Contact forces on a line: energy bounds for AAB, AAAB, AAAAB and AAAAAB with masses 1 : 1

Particles on a continuous line, at zero total momentum, have H = Σpᵢ²/2mᵢ − Σgᵢⱼ δ(xᵢ − xⱼ), with ħ = 1, masses m_A = 1 and m_B = 1, and couplings g_AA = 2 and g_AB = 3. Like particles are bosons. Bound the bottom E of the spectrum of AAB, AAAB, AAAAB and AAAAAB, and test its stability.

Bounds given as decimals are rounded outwards (lower ones down, upper ones up), and decimal values of ε down. Percentages come from the printed numbers.

Pairs. If the kinetic energy is shared out as Σaᵢⱼpᵢⱼ², with pᵢⱼ conjugate to xᵢ − xⱼ, each attractive pair contributes at least −g²/4a. With μ the reduced mass, the naive a = 1/[2μ(N − 1)], for N particles, drops the pairs' overall motion, and Hall and Post's a = (mᵢ + mⱼ)/(2μΣm) does not. Their optimized version also mixes spectators' momenta into each pᵢⱼ (particles are numbered alphabetically). Percentages are gaps to the best upper bound, relative to its size.
For AAB, the attractive pairs AA and AB get a = (1/2, 1/2) and E ≥ −2 + 2 × (−9/2) = −11 (53%), or a = (2/3, 2/3) and E ≥ −3/2 + 2 × (−27/8) = −33/4 (15%). With p₁₂ = (p₁ − p₂)/2 and p₁₃ = (p₁ − p₃)/2 − (1/14)p₂, the shares can be a = (0.5200, 0.7350), rounded down, and E ≥ −8.046 (12%).
For AAAB, the attractive pairs AA and AB get a = (1/3, 1/3) and E ≥ 3 × (−3) + 3 × (−27/4) = −117/4 (85%), or a = (1/2, 1/2) and E ≥ 3 × (−2) + 3 × (−9/2) = −39/2 (23%). With p₁₂ = (p₁ − p₂)/2 and p₁₄ = (p₁ − p₄)/2 − (1/14)(p₂ + p₃), the shares can be a = (0.4142, 0.5798), rounded down, and E ≥ −18.89 (19%).
For AAAAB, the attractive pairs AA and AB get a = (1/4, 1/4) and E ≥ 6 × (−4) + 4 × (−9) = −60 (106%), or a = (2/5, 2/5) and E ≥ 6 × (−5/2) + 4 × (−45/8) = −75/2 (29%). With p₁₂ = (p₁ − p₂)/2 and p₁₅ = (p₁ − p₅)/2 − (1/14)(p₂ + p₃ + p₄), the shares can be a = (0.3437, 0.4785), rounded down, and E ≥ −36.27 (24%).
For AAAAAB, the attractive pairs AA and AB get a = (1/5, 1/5) and E ≥ 10 × (−5) + 5 × (−45/4) = −425/4 (120%), or a = (1/3, 1/3) and E ≥ 10 × (−3) + 5 × (−27/4) = −255/4 (32%). With p₁₂ = (p₁ − p₂)/2 and p₁₆ = (p₁ − p₆)/2 − (1/14)(p₂ + p₃ + p₄ + p₅), the shares can be a = (0.2936, 0.4072), rounded down, and E ≥ −61.69 (28%).

Orderings. Cut space into the orderings of the particles, and split each contact's g into shares y and y′ for the two orderings that meet there. In one ordering, give the particles numbers u that step up by y from left to right. Completing the squares |∂ᵢΨ + 2mᵢuᵢΨ|², with Σmu shifted to 0, absorbs those shares and leaves the energy ε = −2[Σmu² − (Σmu)²/Σm], so E ≥ min ε. One choice is y = g/2. Another is Barta's, 2mᵢuᵢ = −∂ᵢ ln ψ for ψ = exp(−Σκᵢⱼ|xᵢ − xⱼ|) with κ = μg, and then ε is ψ's local energy. Mirror images are counted together.
For AAB, κ = 1 (AA) and 3/2 (AB).
ordering | ε for y = g/2 | 2mu from ψ | its ε
AAB | −19/3 | −5/2, −1/2, 3 | −31/4
ABA | −9 | −5/2, 0, 5/2 | −25/4
Halving is limited by ABA, where u = (0, 3/2, 3) and E ≥ −2[45/4 − (9/2)²/3] = −9 (25%). Barta's choice is limited by AAB, and gives E ≥ −31/4 (7.7%).
For AAAB, κ = 1 (AA) and 3/2 (AB).
ordering | ε for y = g/2 | 2mu from ψ | its ε
AAAB | −107/8 | −7/2, −3/2, 1/2, 9/2 | −35/2
AABA | −147/8 | −7/2, −3/2, 3/2, 7/2 | −29/2
Halving is limited by AABA, where u = (0, 1, 5/2, 4) and E ≥ −2[93/4 − (15/2)²/4] = −147/8 (16%). Barta's choice is limited by AAAB, and gives E ≥ −35/2 (10%).
For AAAAB, κ = 1 (AA) and 3/2 (AB).
ordering | ε for y = g/2 | 2mu from ψ | its ε
AAAAB | −122/5 | −9/2, −5/2, −1/2, 3/2, 6 | −65/2
AAABA | −158/5 | −9/2, −5/2, −1/2, 3, 9/2 | −28
AABAA | −34 | −9/2, −5/2, 0, 5/2, 9/2 | −53/2
Halving is limited by AABAA, where u = (0, 1, 5/2, 4, 5) and E ≥ −2[193/4 − (25/2)²/5] = −34 (17%). Barta's choice is limited by AAAAB, and gives E ≥ −65/2 (11%).
For AAAAAB, κ = 1 (AA) and 3/2 (AB).
ordering | ε for y = g/2 | 2mu from ψ | its ε
AAAAAB | −485/12 | −11/2, −7/2, −3/2, 1/2, 5/2, 15/2 | −215/4
AAAABA | −199/4 | −11/2, −7/2, −3/2, 1/2, 9/2, 11/2 | −191/4
AAABAA | −653/12 | −11/2, −7/2, −3/2, 3/2, 7/2, 11/2 | −179/4
Halving is limited by AAABAA, where u = (0, 1, 2, 7/2, 5, 6) and E ≥ −2[313/4 − (35/2)²/6] = −653/12 (13%). Barta's choice is limited by AAAAAB, and gives E ≥ −215/4 (11%).

Best shares. Maximizing min ε, with y + y′ ≥ g at each contact, is a convex problem, whose solution is rounded here. The last column compares its multipliers with the orderings' probabilities in the best one-term trial state shown below, each rounded so that they add up to 1. For AAB:
ordering | y | ε | probability
AAB | 1, 1.658 | −7.210 | 0.651 / 0.633
ABA | 1.342, 1.342 | −7.204 | 0.349 / 0.367
So E ≥ −7.210, and with six decimals in y, E ≥ −7.2074 (0.14%, 0.05 s).
For AAAB:
ordering | y | ε | probability
AAAB | 1, 1, 1.813 | −15.87 | 0.473 / 0.456
AABA | 1, 1.5, 1.188 | −15.87 | 0.527 / 0.544
So E ≥ −15.87, and with six decimals in y, E ≥ −15.866 (0.17%, 0.01 s).
For AAAAB:
ordering | y | ε | probability
AAAAB | 1, 1, 1, 1.966 | −29.23 | 0.365 / 0.347
AAABA | 1, 1, 1.655, 1.034 | −29.22 | 0.419 / 0.429
AABAA | 1, 1.345, 1.345, 1 | −29.24 | 0.216 / 0.224
So E ≥ −29.24, and with six decimals in y, E ≥ −29.222 (0.15%, 0.02 s).
For AAAAAB:
ordering | y | ε | probability
AAAAAB | 1, 1, 1, 1, 2.12 | −48.30 | 0.294 / 0.258
AAAABA | 1, 1, 1, 1.81, 0.88 | −48.28 | 0.344 / 0.351
AAABAA | 1, 1, 1.5, 1.19, 1 | −48.27 | 0.362 / 0.391
So E ≥ −48.30, and with six decimals in y, E ≥ −48.277 (0.13%, 0.02 s).

Upper bounds. The state exp(−Σ c × gap between neighbours) is continuous if each rate c depends only on the two groups that the gap separates, and an ordering then has weight Π1/c, as does its mirror image.
For AAB, ψ has c = 5/2 (A|AB) and 3 (B|AA), and the weighted mean of its ε gives E ≤ −115/16. Rates (2.5, 2.9) give −7.1930, and a sum of six such terms gives −7.1975 (0.1 s).
For AAAB, ψ has c = 7/2 (A|AAB), 9/2 (B|AAA) and 5 (AA|AB), and the weighted mean of its ε gives E ≤ −253/16. Rates (3.6, 4.3, 5) give −15.833, and a sum of six such terms gives −15.839 (0.7 s).
For AAAAB, ψ has c = 9/2 (A|AAAB), 6 (B|AAAA), 7 (AA|AAB) and 15/2 (AB|AAA), and the weighted mean of its ε gives E ≤ −233/8. Rates (4.6, 5.7, 7.1, 7.4) give −29.169, and a sum of six such terms gives −29.179 (1.1 s).
For AAAAAB, ψ has c = 11/2 (A|AAAAB), 15/2 (B|AAAAA), 9 (AA|AAAB), 10 (AB|AAAA) and 21/2 (AAA|AAB), and the weighted mean of its ε gives E ≤ −385/8. A sum of six such terms gives −48.214 (2.1 s).

Result. The same method bounds the fragments, whose energies are the break-up thresholds. For AAB, −7.2074 ≤ E ≤ −7.1975. The thresholds obey E(AB) ≥ −9/4 and E(AA) ≥ −1, so AAB is stable by at least 4.9. For AAAB, −15.866 ≤ E ≤ −15.839. The thresholds obey E(AAB) ≥ −7.208, E(AAA) ≥ −4.000 and E(AB) + E(AA) ≥ −3.250, so AAAB is stable by at least 8.6. For AAAAB, −29.222 ≤ E ≤ −29.179. The thresholds obey E(AAAB) ≥ −15.866, E(AAAA) ≥ −10.000, E(AAB) + E(AA) ≥ −8.208 and E(AAA) + E(AB) ≥ −6.250, so AAAAB is stable by at least 13. For AAAAAB, −48.277 ≤ E ≤ −48.214. The thresholds obey E(AAAAB) ≥ −29.222, E(AAAAA) ≥ −20.000, E(AAAB) + E(AA) ≥ −16.866 and E(AAAA) + E(AB) ≥ −12.250, and the rest are no lower than the last, so AAAAAB is stable by at least 18.